Temple's bound with a proved gap for an 11-site piece of the triangular lattice in the Hubbard model

The sites, with one orbital each, lie on a triangular grid:

 1   2   3   4
   5   6   7   8   9
    10          11

The 18 nearest-neighbour bonds are 1–2–3–4, 5–6–7–8–9, 1–5, 2–5, 2–6, 3–6, 3–7, 4–7, 4–8, 5–10, 6–10, 8–11 and 9–11. The Hamiltonian is H = −t Σ hᵢⱼ + U Σ nᵢ↑nᵢ↓, where hᵢⱼ = Σσ (c†ᵢσ cⱼσ + h.c.) hops along a bond. Here t = 1 and U = 2, so energies are in units of t.

With four electrons and total spin 0, this finite lattice model has 1,210 multiplets, with energies E₀ ≤ E₁ ≤ …. We bound E₀ from both sides, using only products of the Hamiltonian with vectors.

Bounds are rounded outwards: lower ones (including Temple's ρ) down, and upper ones (the mean energies) up. Differences and percentages come from the printed numbers.

Temple's inequality says that a state with mean energy m and variance σ² gives E₀ ≥ m − σ²/(ρ − m), provided that m < ρ ≤ E₁. It follows from ⟨(H − E₀)(H − ρ)⟩ ≥ 0. A Ritz value for E₁ is an upper bound, so it can't serve as ρ. But the repulsion is positive, so no level Eⱼ falls as U grows, and at U = 0 all are known. The one-electron levels are −3.6832, −2.5534, −1.5131, −0.6507, −0.0400, 0.7461, 1, 1.2313, 1.4932, 1.8924 and 2.0774. Listing their occupations from the lowest up, the free singlets begin:

level | occupations | energy
E₀ | 22 | −12.4732
E₁ | 211 | −11.4329
E₂ | 2101 | −10.5705
E₃ | 202 | −10.3926
E₄ | 121 | −10.3031
E₅ | 21001 | −9.9598

So ρ = −11.433 is valid at U = 2. The trial states are Lanczos vectors grown from the free ground singlet, which has Σ⟨nᵢ↑nᵢ↓⟩ = 0.0093 + 0.0476 + 0.0285 + 0.0363 + 0.0568 + 0.0614 + 0.0496 + 0.0915 + 2×0.0126 + 0.0081 = 0.4143, and so m ≈ −12.4732 + 2×0.4143. The tridiagonal matrix begins with −11.64, −2.61, −3.02, 1.99, −1.19 on its diagonal and 1.12, 2.52, 5.59, 5.72 beside it. Lehmann's bound is Temple's for the vector of the same Krylov space that makes it highest. Widths are shares of the 0.156 that m gains in all.

Lanczos steps | m ≥ E₀ | σ² | ρ − m | Temple | width | Lehmann | width
0 | −11.644 | 1.25 | 0.211 | −17.6 | 3818% | −17.6 | 3818%
1 | −11.781 | 0.0932 | 0.348 | −12.05 | 172% | −12.04 | 166%
2 | −11.792 | 0.0443 | 0.359 | −11.92 | 82% | −11.874 | 53%
3 | −11.797 | 0.0146 | 0.364 | −11.838 | 26% | −11.824 | 17%
4 | −11.7993 | 0.00475 | 0.3663 | −11.813 | 8.8% | −11.8078 | 5.4%
6 | −11.80010 | 0.000450 | 0.36710 | −11.8014 | 0.83% | −11.80098 | 0.56%
8 | −11.800169 | 0.000061 | 0.367169 | −11.80034 | 0.11% | −11.80028 | 0.071%
10 | −11.8001839 | 0.000020 | 0.3671839 | −11.800239 | 0.035% | −11.800209 | 0.016%

Taking E₀ ≈ −11.8001839, after one step the upper bound is off by 0.019 and Temple's by 0.25. The inequality allows the admixed states to sit at ρ, 0.367 above E₀, while their typical excitation energy σ²/(m − E₀) is 0.0932/0.019 ≈ 4.9. The numerical E₁ ≈ −10.683 in place of ρ would narrow Temple's last bracket by a factor of 3.04. Temple's last bound is −11.800239, and Lehmann's best gives −11.800209 ≤ E₀ ≤ −11.8001839. This singlet is nondegenerate, with the next at least 0.3671839 higher.